Cutting a C₁₃H₁₃ cation with one hexagon into fragments: lower bounds in the Hubbard model

The neutral parent is C₁₃H₁₃, with the SMILES [CH2]C([CH2])=Cc1ccc(C=C)c([CH2])c1. Its 13 carbons, numbered in that order, have one π orbital each, and the 13 bonds are 1–2–3, 4–5–…–10, 11–12, 2–4, 5–13, 8–11 and 11–13. The Hamiltonian is H = −t Σ hᵢⱼ + U Σ nᵢ↑nᵢ↓, where hᵢⱼ = Σσ (c†ᵢσ cⱼσ + h.c.) hops along a bond. Here t = 1 and U = 8, so energies are in units of t.

We bound E₀, the lowest energy of this finite lattice model with 12 π electrons, using interacting pieces of at most six atoms.

Bounds are rounded outwards (lower ones down, upper ones up). Gaps and percentages come from the printed numbers.

From above, the best determinant found, with Sᶻ = 1, gives −4.235 and a matrix-product state of bond dimension 200 gives E₀ ≤ −5.803, with a hopping energy of −8.95. For a lower bound, put xᵢ = nᵢ − 1 and qᵢ = xᵢ²/2. Since Σxᵢ = −1, the on-site terms equal 8Σqᵢ − 4, and any multiple μ(Σxᵢ + 1) can be subtracted. If H is cut into pieces, E₀ is at least the sum of their lowest eigenvalues, each taken over all electron numbers N and spins S (Anderson's bound).

Start with the bonds. Each term is shared equally among those of the 13 pieces that contain it. Here μ = −3.6, which leaves a constant of −0.4. Like pieces share a row.

piece | how many | N, S | energy ≥
−h₁₂ + 8q₁ + (8/3)q₂ + 3.6x₁ + 1.2x₂ | 3 | 2, 0 | −0.7745
−h₂₄ + (8/3)q₂ + 4q₄ + 1.2x₂ + 1.8x₄ | 7 | 2, 0 | −0.9521
−h₆₇ + 4(q₆ + q₇) + 1.8(x₆ + x₇) | 1 | 2, 0 | −0.8285
−h₈,₁₁ + (8/3)(q₈ + q₁₁) + 1.2(x₈ + x₁₁) | 1 | 2, 0 | −1.0704
−h₉,₁₀ + 4q₉ + 8q₁₀ + 1.8x₉ + 3.6x₁₀ | 1 | 1, 1/2 | −0.7050

So E₀ ≥ −0.4 − 3×0.7745 − 7×0.9521 − 0.8285 − 1.0704 − 0.7050 = −11.9921. The pieces' ground states disagree: ⟨q₉⟩ is 0.094 in {8, 9} but 0.275 in {9, 10} (the symmetry-averaged trial state has 0.067). Moving a little of a term to the piece where it contributes the higher energy raises the sum.

The next table tunes the shares, then adds a free-electron piece that spans the whole graph (its minimum is −Σ|one-electron levels|), and then lets overlapping pieces trade terms Sᵢ·Sⱼ, xᵢxⱼ and longer hops that cancel in the sum. Each entry has its own tuned μ. A piece that lies inside a larger one is dropped. A linking piece is a bond that those rings miss, with its neighbours if that makes at most six.

pieces | how many | atoms in each | equal | tuned | free piece | trades | gap/hopping energy | seconds
bonds | 13 | 2 | −12.00 | −11.89 | −10.93 | −10.93 | 57% | 1.0
stars (an atom and its neighbours) | 9 | 3–4 | −7.67 | −6.83 | −6.83 | −6.82 | 11% | 1.4
connected triples | 17 | 3 | −8.58 | −7.98 | −7.98 | −7.96 | 24% | 2.2
hexagons with linking pieces | 5 | 4–6 | −7.30 | −6.46 | −6.46 | −6.35 | 6.1% | 4.5
connected sets of four | 23 | 4 | −8.27 | −6.75 | −6.75 | −6.69 | 9.9% | 14
bonds with all their neighbours | 9 | 4–6 | −7.53 | −6.47 | −6.47 | −6.39 | 6.6% | 11

For the hexagons with linking pieces, the three steps remove 56%, 0% and 7% of the equal shares' gap.

Here is a whole certificate on the hexagons with linking pieces, with the shares from the column “tuned” rounded. Here μ = −2.6, which leaves a constant of −1.4. A piece's slack is its mean in the trial state less its bound.

piece | copies | N, S | energy ≥ | slack
−(h₁₂ + h₂₃) − 0.85h₂₄ − 0.3h₄₅ + 8(q₁ + q₃) + 7.6q₂ + 4.65q₄ + q₅ + 2.6(x₁ + x₃) + 2.5x₂ + 1.5x₄ + 0.4x₅ | 1 | 5, 1/2 | −1.067 | 0.073
−0.15h₂₄ − 0.7h₄₅ − 0.4h₅₆ − 0.6h₅,₁₃ + 0.4q₂ + 3.35q₄ + 4.65q₅ + 1.1q₆ + 2.25q₁₃ + 0.1x₂ + 1.1x₄ + 1.4x₅ + 0.4x₆ + 0.7x₁₃ | 1 | 4, 0 | −0.804 | 0.180
−0.6h₅₆ − 0.4h₅,₁₃ − h₆₇ − 0.65h₇₈ − 0.35(h₈,₁₁ + h₁₁,₁₃) + 2.35q₅ + 6.9q₆ + 6.7q₇ + 2.6q₈ + 1.8q₁₁ + 3.15q₁₃ + 0.8(x₅ + x₈) + 2.2(x₆ + x₇) + 0.55x₁₁ + x₁₃ | 1 | 5, 1/2 | −1.363 | 0.177
−0.35h₇₈ − (h₈₉ + h₉,₁₀) − 0.25h₈,₁₁ + 1.3q₇ + 4.5q₈ + 8(q₉ + q₁₀) + 0.6q₁₁ + 0.4x₇ + 1.5x₈ + 2.6(x₉ + x₁₀) + 0.15x₁₁ | 1 | 4, 0 | −1.024 | 0.126
−0.4h₈,₁₁ − h₁₁,₁₂ − 0.65h₁₁,₁₃ + 0.9q₈ + 5.6q₁₁ + 8q₁₂ + 2.6q₁₃ + 0.3x₈ + 1.9x₁₁ + 2.6x₁₂ + 0.9x₁₃ | 1 | 4, 1 | −0.827 | 0.126

So E₀ ≥ −1.4 − 1.067 − 0.804 − 1.363 − 1.024 − 0.827 = −6.485. The slacks add up to 0.682, which is this certificate's gap, and 26% of that lies in the piece on {2, 4, 5, 6, 13}. The best entry in the table of all the cuts gives −6.35 ≤ E₀ ≤ −5.803.